Young-diagram inequalities for an SU(4) strip with three sites and one octagon per cell

For each n ∈ ℤ, the sites aₙ, bₙ and cₙ have four states (colours), P swaps two sites, and

H = Σₙ [2 [P(aₙ, bₙ) + P(aₙ, bₙ₊₁)] + P(bₙ, cₙ₊₁) + P(cₙ, aₙ₊₂)].

Bound the ground-state energy per cell, e, in exact rationals.

Bounds are rounded outwards (lower ones down, upper ones up), but values after ≈ are rounded to the nearest. The gap and percentages come from the printed bounds.

Averaged over n, let x = ⟨P(aₙ, bₙ)⟩, y = ⟨P(aₙ, bₙ₊₁)⟩ and z = ⟨P(bₙ, cₙ₊₁) + P(cₙ, aₙ₊₂)⟩/2, so that e = 2x + 2y + 2z. A block here is two groups of sites, with one coupling inside each and one between them. The sum P(A) of all swaps in a group equals Σ(column − row) over the boxes of its Young diagram, which has at most four rows and is written by row lengths. The swaps across are P(A; B) = P(A ∪ B) − P(A) − P(B), and α⊗β → γ gives the diagrams of A, B and A ∪ B. A block's lowest level, averaged over its images under the lattice's symmetries, is a linear inequality on the means, and a linear program combines these.

Single bonds give x ≥ −1, y ≥ −1 and z ≥ −1, so e ≥ −2 − 2 − 2 = −6. Such blocks of three, four, five or six gain nothing in x, y and z alone.

Bring in the uncoupled p = ⟨P(aₙ, aₙ₊₁) + P(bₙ, bₙ₊₁)⟩/2, which must cancel in the end:
- P(a₁, b₁, a₂, b₃, c₃; b₂) is least for [221]⊗[1] → [2211], at −5 + 2 = −3, tied with [311]⊗[1] → [3111], so x + y + z + 2p ≥ −3.
- 2P(b₁, b₂; a₁) − P(b₁, b₂) is least for [11]⊗[1] → [111], at 2(−3 + 1) − (−1) = −3, tied with [2]⊗[1] → [21], so 2x + 2y − p ≥ −3.
Then e = (2/5)(x + y + z + 2p) + (4/5)(2x + 2y − p) + (8/5)z ≥ −6/5 − 12/5 − 8/5 = −26/5 = −5.2. An optimal point is x = −3/5, y = −1, z = −1, p = −1/5.

Bring in the uncoupled q = ⟨P(aₙ, cₙ₊₁) + P(cₙ, bₙ₊₂)⟩/2 and r = ⟨P(aₙ, cₙ₊₂) + P(cₙ, bₙ₊₃)⟩/2, which must cancel in the end:
- 3P(a₁, a₂, c₃; b₂) − P(a₁, a₂, c₃) is least for [111]⊗[1] → [1111], at 3(−6 + 3) − (−3) = −6, tied with [21]⊗[1] → [211] and [3]⊗[1] → [31], so 3x + 3y + 3z − p − q − r ≥ −6.
- P(b₁, a₂, b₂, c₂, c₃; a₁) is least for [221]⊗[1] → [2211], at −5 + 2 = −3, tied with [311]⊗[1] → [3111], so x + y + p + q + r ≥ −3.
Then e = (1/2)(3x + 3y + 3z − p − q − r) + (1/2)(x + y + p + q + r) + (1/2)z ≥ −3 − 3/2 − 1/2 = −5. An optimal point is x = −1, y = −1/2, z = −1, p = 0, q = −1, r = −1/2.

All two-group blocks of up to six among nine consecutive sites (ordered a₁, b₁, c₁, a₂, …), with 16 unknowns, stay at −5. The uncoupled p, q and r were picked with hindsight, by trying subsets of the means in this program's certificate.

From above, take products of antisymmetrized blocks. A swap is −1 inside one, and between blocks its mean is the chance of equal colours. Periods of 1, 2, 3 and 4 cells were searched.
- Single sites, repeated every cell: give colour 1 to a₁, colour 2 to b₁ and colour 3 to c₁. Then x = 0, y = 0 and z = 0, so e ≤ 0.
- Pairs, repeated every two cells: antisymmetrize a₁b₂ in colours {1, 2} and a₂b₃ in colours {3, 4}; give colour 1 to c₂ and colour 3 to c₁. Then x = 0, y = −1 and z = 0, so e ≤ −2.
- Up to four sites, repeated every three cells: antisymmetrize a₁b₁b₂c₂ in a singlet and c₁a₂a₃b₃ in a singlet; give colour 1 to c₃. Then x = (−2×1 + 1/4)/3 = −7/12, y = (−2×1 + 1/4)/3 = −7/12 and z = (−2×1 + 4×1/4)/6 = −1/6, so e ≤ −8/3 ≈ −2.6667.

Numerically, weighted clusters of 8 sites certify e ≥ −5.305 (0.4 s for the best cluster tried), and a matrix-product state of bond dimension 32 certifies e ≤ −3.375 (33 s). The gap between the rational bounds −5 and −8/3 is 2.33, about 48% of the best upper bound's depth below the infinite-temperature energy of 1.5.

The matrix-product state has x = −0.735, y = −0.646, z = −0.307, p = −0.108, q = 0.059 and r = 0.075 (uncertified).